Quenched free energy of a disordered helix–coil chain

In this Zimm–Bragg model each unit of an infinite polymer is coil or helix. A step adds a unit, with weight u if coil or v if helix, times x unless it is the first unit of a helix. Steps are independently of type A with (u, v) = (5, 1) or B with (u, v) = (1, 5), equally likely, and x = 2 throughout. Bound γ = lim ⟨ln Z⟩/N = −βf per step.

Bounds are rounded outwards (lower ones down, upper ones up), as are the least and greatest ratios below. Gaps come from the printed numbers.

The state is the last unit, coil or helix. From the old state (row) to the new (column), the transfer matrices are A = [10 1; 10 2] and B = [2 5; 2 10].

By Jensen, averaging Z itself bounds γ from above: (1/2)A + (1/2)B = [6 3; 6 6] has the characteristic polynomial λ² − 12λ + 18 and top eigenvalue 6 + 3√2 ≈ 10.2426, so γ ≤ 2.3266. Multiplying each type's matrix by some c > 0 only adds ⟨ln c⟩ to γ, but can improve this annealed bound (Morita). Here that gains nothing. Such weights on runs of 2, 3 and 4 steps give 2.323686, 2.3236592 and 2.3236590. From below, ln Z is convex in the entries' logarithms, so each entry may be replaced by its geometric mean: [4.4721 2.2361; 4.4721 4.4721] has eigenvalue 7.6344, and γ ≥ 2.0326.

End the product of matrices with the column e = (2, 3), which doesn't change γ. A step M after the k steps W multiplies Z by a weighted mean of the ratios of WMe's components to We's, whatever came earlier. So the mean logarithms of the least and greatest ratio bound γ.
k = 0: Ae = (23, 26): 26/3 to 23/2; Be = (19, 34): 19/2 to 34/3. So (1/2) ln(26/3) + (1/2) ln(19/2) ≤ γ ≤ (1/2) ln(23/2) + (1/2) ln(34/3), or 2.205 ≤ γ ≤ 2.436.
k = 1: AAe = (256, 282): 141/13 to 256/23; ABe = (224, 258): 224/23 to 129/13; BAe = (176, 306): 9 to 176/19; BBe = (208, 378): 208/19 to 189/17. So (1/4) ln(141/13) + (1/4) ln(224/23) + (1/4) ln 9 + (1/4) ln(208/19) ≤ γ ≤ (1/4) ln(256/23) + (1/4) ln(129/13) + (1/4) ln(176/19) + (1/4) ln(189/17), or 2.312 ≤ γ ≤ 2.335.
k = 2: AAAe = (2842, 3124): 11.078 to 11.102; AABe = (2498, 2756): 9.757 to 9.774; ABAe = (2066, 2372): 9.193 to 9.224; ABBe = (2458, 2836): 10.973 to 10.993; BAAe = (1922, 3332): 98/9 to 961/88; BABe = (1738, 3028): 79/8 to 9.896; BBAe = (1882, 3412): 9.026 to 941/104; BBBe = (2306, 4196): 11.086 to 11.101. The unrounded ratios give 2.3225 ≤ γ ≤ 2.3248.
k = 3: AAAAe = (31544, 34668): 11.097 to 11.100; AAABe = (27736, 30492): 9.759 to 693/71; AABAe = (23032, 25404): 9.217 to 9.221; AABBe = (27416, 30252): 10.975 to 10.977; ABAAe = (22552, 25884): 10.912 to 10.916; ABABe = (20408, 23436): 9.878 to 9.881; ABBAe = (22232, 25644): 9.042 to 9.045; ABBBe = (27256, 31452): 11.088 to 11.091; BAAAe = (21304, 36924): 543/49 to 11.085; BAABe = (18776, 32556): 9.768 to 9.771; BABAe = (15992, 27852): 9.198 to 9.202; BABBe = (19096, 33276): 868/79 to 10.990; BBAAe = (20504, 37164): 10.892 to 10.895; BBABe = (18616, 33756): 9.891 to 9.894; BBBAe = (20824, 37884): 9.028 to 9.031; BBBBe = (25592, 46572): 11.098 to 11.100. The unrounded ratios give 2.32355 ≤ γ ≤ 2.32377.

Gaps are relative to the plain annealed bound's excess over the last row's midpoint, 0.0029.
k | sequences | γ ≥ | γ ≤ | gap | time
3 | 16 | 2.32355 | 2.32377 | 7.6% | <0.01 s
4 | 32 | 2.323648 | 2.323670 | 0.76% | <0.01 s
5 | 64 | 2.3236579 | 2.3236600 | 0.072% | <0.01 s
6 | 128 | 2.32365882 | 2.32365902 | 0.0069% | <0.01 s

The periodic chain AB = [22 60; 24 70] grows at 2.2549 per step, below γ. Long pure stretches, with eigenvalues 6 + √26 and 6 + √26, give 2.4069, above γ.